Cutting a C₁₄H₁₄ non-Kekulé diradical with one hexagon into fragments: lower bounds in the extended Hubbard model

The molecule is C₁₄H₁₄, with the SMILES [CH2]C(=C)c1ccc([CH2])c(C=CC=C)c1. Its 14 carbons, numbered in that order, have one π orbital each, and the 14 bonds are 1–2–3, 4–5–6–7–8, 9–10–11–12–13, 2–4, 4–14, 7–9 and 9–14. The Hamiltonian is H = −t Σ hᵢⱼ + U Σ nᵢ↑nᵢ↓ + V Σ (nᵢ − 1)(nⱼ − 1), where hᵢⱼ = Σσ (c†ᵢσ cⱼσ + h.c.) hops along a bond. Here t = 1, U = 3 and V = 1 on the bonds, so energies are in units of t.

We bound E₀, the lowest energy of this finite lattice model with 14 π electrons, using interacting pieces of at most six atoms.

Bounds are rounded outwards (lower ones down, upper ones up, after a tiny safety margin that can shift even round values). Gaps and percentages come from the printed numbers.

From above, the best determinant found, with Sᶻ = 1, gives −10.218 and a matrix-product state of bond dimension 200 gives E₀ ≤ −11.148, with a hopping energy of −15.7. For a lower bound, put xᵢ = nᵢ − 1 and qᵢ = xᵢ²/2. Since Σxᵢ = 0, the on-site terms equal 3Σqᵢ. If H is cut into pieces, E₀ is at least the sum of their lowest eigenvalues, each taken over all electron numbers N and spins S (Anderson's bound).

Start with the bonds. Each term is shared equally among those of the 14 pieces that contain it. Like pieces share a row.

piece | how many | N, S | energy ≥
−h₁₂ + 3q₁ + q₂ + x₁x₂ | 3 | 2, 0 | −1.5616
−h₂₄ + q₂ + q₄ + x₂x₄ | 2 | 2, 0 | −2.0001
−h₄₅ + q₄ + (3/2)q₅ + x₄x₅ | 5 | 2, 0 | −1.8790
−h₅₆ + (3/2)(q₅ + q₆) + x₅x₆ | 3 | 2, 0 | −1.7656
−h₁₂,₁₃ + (3/2)q₁₂ + 3q₁₃ + x₁₂x₁₃ | 1 | 2, 0 | −1.4704

So E₀ ≥ −3×1.5616 − 2×2.0001 − 5×1.8790 − 3×1.7656 − 1.4704 = −24.8472. The pieces' ground states disagree: ⟨q₂⟩ is 0.189 in {1, 2} but 0.250 in {2, 4} (the symmetry-averaged trial state has 0.185). Moving a little of a term to the piece where it contributes the higher energy raises the sum.

The next table tunes the shares, then adds a free-electron piece that spans the whole graph (its minimum is −Σ|one-electron levels|), and then lets overlapping pieces trade terms Sᵢ·Sⱼ, xᵢxⱼ and longer hops that cancel in the sum. A piece that lies inside a larger one is dropped. A linking piece is a bond that those rings miss, with its neighbours if that makes at most six.

pieces | how many | atoms in each | equal | tuned | free piece | trades | gap/hopping energy | seconds
bonds | 14 | 2 | −24.85 | −24.72 | −15.93 | −15.93 | 30% | 1.1
stars (an atom and its neighbours) | 10 | 3–4 | −14.20 | −12.55 | −12.52 | −12.51 | 8.7% | 1
connected triples | 18 | 3 | −16.13 | −14.59 | −13.59 | −13.53 | 15% | 1.9
hexagons with linking pieces | 6 | 4–6 | −13.87 | −12.15 | −12.14 | −11.93 | 5.0% | 11
connected sets of four | 25 | 4 | −16.30 | −12.46 | −12.43 | −12.10 | 6.1% | 10
bonds with all their neighbours | 10 | 4–6 | −14.37 | −12.26 | −12.24 | −11.79 | 4.1% | 12

For the bonds with all their neighbours, the three steps remove 65%, 1% and 14% of the equal shares' gap.

Here is a whole certificate on the hexagons with linking pieces, with the shares from the column “tuned” rounded. A piece's slack is its mean in the trial state less its bound.

piece | copies | N, S | energy ≥ | slack
−(h₁₂ + h₂₃ + h₂₄) − 0.28h₄₅ − 0.35h₄,₁₄ + 3(q₁ + q₂ + q₃) + 1.81q₄ + 0.05q₅ + 0.1q₁₄ + x₁x₂ + x₂x₃ + x₂x₄ + 0.32x₄x₅ + 0.33x₄x₁₄ | 1 | 6, 0 | −2.900 | 0.147
−0.72h₄₅ − 0.65h₄,₁₄ − h₅₆ − 0.34h₆₇ + 0.09h₇₉ − 0.32h₉,₁₄ + 1.19q₄ + 2.95q₅ + 2.86q₆ + 0.02q₇ − 0.05q₉ + 2.28q₁₄ + 0.68x₄x₅ + 0.67x₄x₁₄ + x₅x₆ + 0.46x₆x₇ − 0.05x₇x₉ + 0.33x₉x₁₄ | 1 | 6, 0 | −2.646 | 0.241
−0.66h₆₇ − h₇₈ − 0.59h₇₉ + 0.14q₆ + 2.97q₇ + 3q₈ + 0.05q₉ + 0.54x₆x₇ + x₇x₈ + 0.52x₇x₉ | 1 | 4, 1 | −1.883 | 0.153
−0.5h₇₉ − 0.98h₉,₁₀ − 0.68h₉,₁₄ − 0.48h₁₀,₁₁ + 0.01q₇ + 3.01q₉ + 3.18q₁₀ + 0.55q₁₁ + 0.62q₁₄ + 0.53x₇x₉ + 0.88x₉x₁₀ + 0.67x₉x₁₄ + 0.81x₁₀x₁₁ | 1 | 4, 0 or 6, 0 | −2.278 | 0.351
−0.02h₉,₁₀ − 0.16h₁₀,₁₁ − 0.09h₁₁,₁₂ − 0.01q₉ + 0.47q₁₀ + 0.34q₁₁ + 0.08q₁₂ + 0.12x₉x₁₀ + 0.14x₁₀x₁₁ + 0.01x₁₁x₁₂ | 1 | 3, 1/2 or 5, 1/2 | −0.264 | 0.039
−0.36h₁₀,₁₁ − 0.91h₁₁,₁₂ − h₁₂,₁₃ − 0.65q₁₀ + 2.11q₁₁ + 2.92q₁₂ + 3q₁₃ + 0.05x₁₀x₁₁ + 0.99x₁₁x₁₂ + x₁₂x₁₃ | 1 | 4, 0 | −2.186 | 0.078

So E₀ ≥ −2.900 − 2.646 − 1.883 − 2.278 − 0.264 − 2.186 = −12.157. The slacks add up to 1.009, which is this certificate's gap, and 35% of that lies in the piece on {7, 9, 10, 11, 14}. The best entry in the table of all the cuts gives −11.79 ≤ E₀ ≤ −11.148.